Contact forces on a line: energy bounds for AAB, AAC and AABC with masses 1 : 6 : 6

Particles on a continuous line, at zero total momentum, have H = Σpᵢ²/2mᵢ − Σgᵢⱼ δ(xᵢ − xⱼ), with ħ = 1, masses m_A = 1, m_B = 6 and m_C = 6, and couplings g_AA = 1, g_AB = 4, g_AC = 2 and g_BC = 0. Like particles are bosons. Bound the bottom E of the spectrum of AAB, AAC and AABC, and test its stability.

Bounds given as decimals are rounded outwards (lower ones down, upper ones up), and decimal values of ε down. Percentages come from the printed numbers.

Pairs. If the kinetic energy is shared out as Σaᵢⱼpᵢⱼ², with pᵢⱼ conjugate to xᵢ − xⱼ, each attractive pair contributes at least −g²/4a. With μ the reduced mass, the naive a = 1/[2μ(N − 1)], for N particles, drops the pairs' overall motion, and Hall and Post's a = (mᵢ + mⱼ)/(2μΣm) does not. Their optimized version also mixes spectators' momenta into each pᵢⱼ (particles are numbered alphabetically). Percentages are gaps to the best upper bound, relative to its size.
For AAB, the attractive pairs AA and AB get a = (1/2, 7/24) and E ≥ −1/2 + 2 × (−96/7) = −391/14 (78%), or a = (1/4, 49/96) and E ≥ −1 + 2 × (−384/49) = −817/49 (6.2%). With p₁₂ = (p₁ − p₂)/2 and p₁₃ = (p₁ − p₃)/2 − (3/8)p₂, the shares can be a = (0.1934, 0.5267), rounded down, and E ≥ −16.49 (5.1%).
For AAC, the attractive pairs AA and AC get a = (1/2, 7/24) and E ≥ −1/2 + 2 × (−24/7) = −103/14 (64%), or a = (1/4, 49/96) and E ≥ −1 + 2 × (−96/49) = −241/49 (9.5%). With p₁₂ = (p₁ − p₂)/2 and p₁₃ = (p₁ − p₃)/2 − (1/3)p₂, the shares can be a = (0.31972, 0.48979), rounded down, and E ≥ −4.866 (8.3%).
For AABC, the attractive pairs AA, AB and AC get a = (1/3, 7/36, 7/36) and E ≥ −3/4 + 2 × (−144/7) + 2 × (−36/7) = −1461/28 (119%), or a = (1/7, 7/24, 7/24) and E ≥ −7/4 + 2 × (−96/7) + 2 × (−24/7) = −1009/28 (52%). With p₁₂ = (p₁ − p₂)/2, p₁₃ = (p₁ − p₃)/2 − (15/44)p₂ − (31/132)p₄ and p₁₄ = (p₁ − p₄)/2 − (4/29)p₂ − (5/87)p₃, the shares can be a = (0.1471, 0.4516, 0.2630), rounded down, and E ≥ −27.02 (14%).

Orderings. Cut space into the orderings of the particles, and split each contact's g into shares y and y′ for the two orderings that meet there. In one ordering, give the particles numbers u that step up by y from left to right. Completing the squares |∂ᵢΨ + 2mᵢuᵢΨ|², with Σmu shifted to 0, absorbs those shares and leaves the energy ε = −2[Σmu² − (Σmu)²/Σm], so E ≥ min ε. One choice is y = g/2. Another is Barta's, 2mᵢuᵢ = −∂ᵢ ln ψ for ψ = exp(−Σκᵢⱼ|xᵢ − xⱼ|) with κ = μg, and then ε is ψ's local energy. Mirror images are counted together.
For AAB, κ = 1/2 (AA) and 24/7 (AB).
ordering | ε for y = g/2 | 2mu from ψ | its ε
AAB | −247/16 | −55/14, −41/14, 48/7 | −15.93
ABA | −16 | −55/14, 0, 55/14 | −15.44
Halving is limited by ABA, where u = (0, 2, 4) and E ≥ −2[40 − 16²/8] = −16 (1.9%). Barta's choice is limited by AAB, and gives E ≥ −15.93 (1.5%).
For AAC, κ = 1/2 (AA) and 12/7 (AC).
ordering | ε for y = g/2 | 2mu from ψ | its ε
AAC | −79/16 | −31/14, −17/14, 24/7 | −4.169
ACA | −4 | −31/14, 0, 31/14 | −4.904
Halving is limited by AAC, where u = (0, 1/2, 3/2) and E ≥ −2[55/4 − (19/2)²/8] = −79/16 (9.9%). Barta's choice is limited by ACA, and gives E ≥ −4.904 (9.2%).
For AABC, κ = 1/2 (AA), 24/7 (AB), 12/7 (AC) and 0 (BC).
ordering | ε for y = g/2 | 2mu from ψ | its ε
AABC | −493/28 | −79/14, −65/14, 48/7, 24/7 | −31.60
AACB | −157/28 | −79/14, −65/14, 24/7, 48/7 | −31.60
ABAC | −544/7 | −79/14, 0, 31/14, 24/7 | −19.36
ABCA | −69/7 | −79/14, 0, 0, 79/14 | −31.85
ACAB | −460/7 | −79/14, 0, −17/14, 48/7 | −20.58
BAAC | −2089/28 | −48/7, 17/14, 31/14, 24/7 | −8.09
Halving is limited by ABAC, where u = (0, 2, 4, 5) and E ≥ −2[190 − 46²/14] = −544/7 (227%). Barta's choice is limited by ABCA, and gives E ≥ −31.85 (34%).

Best shares. Maximizing min ε, with y + y′ ≥ g at each contact, is a convex problem, whose solution is rounded here. The last column compares its multipliers with the orderings' probabilities in the best one-term trial state shown below, each rounded so that they add up to 1. For AAB:
ordering | y | ε | probability
AAB | 0.5, 2.019 | −15.70 | 0.538 / 0.534
ABA | 1.981, 1.981 | −15.70 | 0.462 / 0.466
So E ≥ −15.70, and with six decimals in y, E ≥ −15.6962 (0.0038%, 0.04 s).
For AAC:
ordering | y | ε | probability
AAC | 0.5, 0.94 | −4.499 | 0.543 / 0.557
ACA | 1.06, 1.06 | −4.495 | 0.457 / 0.443
So E ≥ −4.499, and with six decimals in y, E ≥ −4.4966 (0.091%, <0.01 s).
For AABC:
ordering | y | ε | probability
AABC | 0.5, 2.48, −0.14 | −24.63 | 0.197 / 0.174
AACB | 0.5, 2.34, 0.14 | −24.63 | 0.135 / 0.110
ABAC | 2.34, 1.52, −0.47 | −24.52 | 0.176 / 0.217
ABCA | 2.49, 0, 2.47 | −24.61 | 0.282 / 0.237
ACAB | 2.29, −0.34, 1.51 | −24.40 | 0.136 / 0.137
BAAC | 1.66, 0.5, −0.29 | −24.50 | 0.074 / 0.125
So E ≥ −24.63, and with six decimals in y, E ≥ −24.56 (3.3%, 0.03 s).

Upper bounds. The state exp(−Σ c × gap between neighbours) is continuous if each rate c depends only on the two groups that the gap separates, and an ordering then has weight Π1/c, as does its mirror image.
For AAB, ψ has c = 55/14 (A|AB) and 48/7 (B|AA), and the weighted mean of its unrounded ε gives E ≤ −15.69. A sum of six such terms gives −15.6956 (0.04 s).
For AAC, ψ has c = 31/14 (A|AC) and 24/7 (C|AA), and the weighted mean of its unrounded ε gives E ≤ −4.488. Rates (2.2, 3.5) give −4.4914, and a sum of six such terms gives −4.4925 (0.1 s).
For AABC, ψ has c = 79/14 (A|ABC), 48/7 (B|AAC), 24/7 (C|AAB), 72/7 (AA|BC) and 79/14 (AB|AC), and the weighted mean of its unrounded ε gives E ≤ −21.75. Rates (5.2, 9, 5.7, 9.6, 7.7) give −23.42, and a sum of six such terms gives −23.78 (2.1 s).

Result. The same method bounds the fragments, whose energies are the break-up thresholds. For AAB, −15.6962 ≤ E ≤ −15.6956. The thresholds obey E(AB) ≥ −48/7 and E(AA) ≥ −1/4, so AAB is stable by at least 8.8. For AAC, −4.4966 ≤ E ≤ −4.4925. The thresholds obey E(AC) ≥ −12/7 and E(AA) ≥ −1/4, so AAC is stable by at least 2.7. For AABC, −24.56 ≤ E ≤ −23.78. The thresholds obey E(AAB) ≥ −15.70, E(ABC) ≥ −10.59, E(AC) + E(AB) ≥ −8.58 and E(AAC) ≥ −4.50, and the rest are no lower than the last, so AABC is stable by at least 8.0.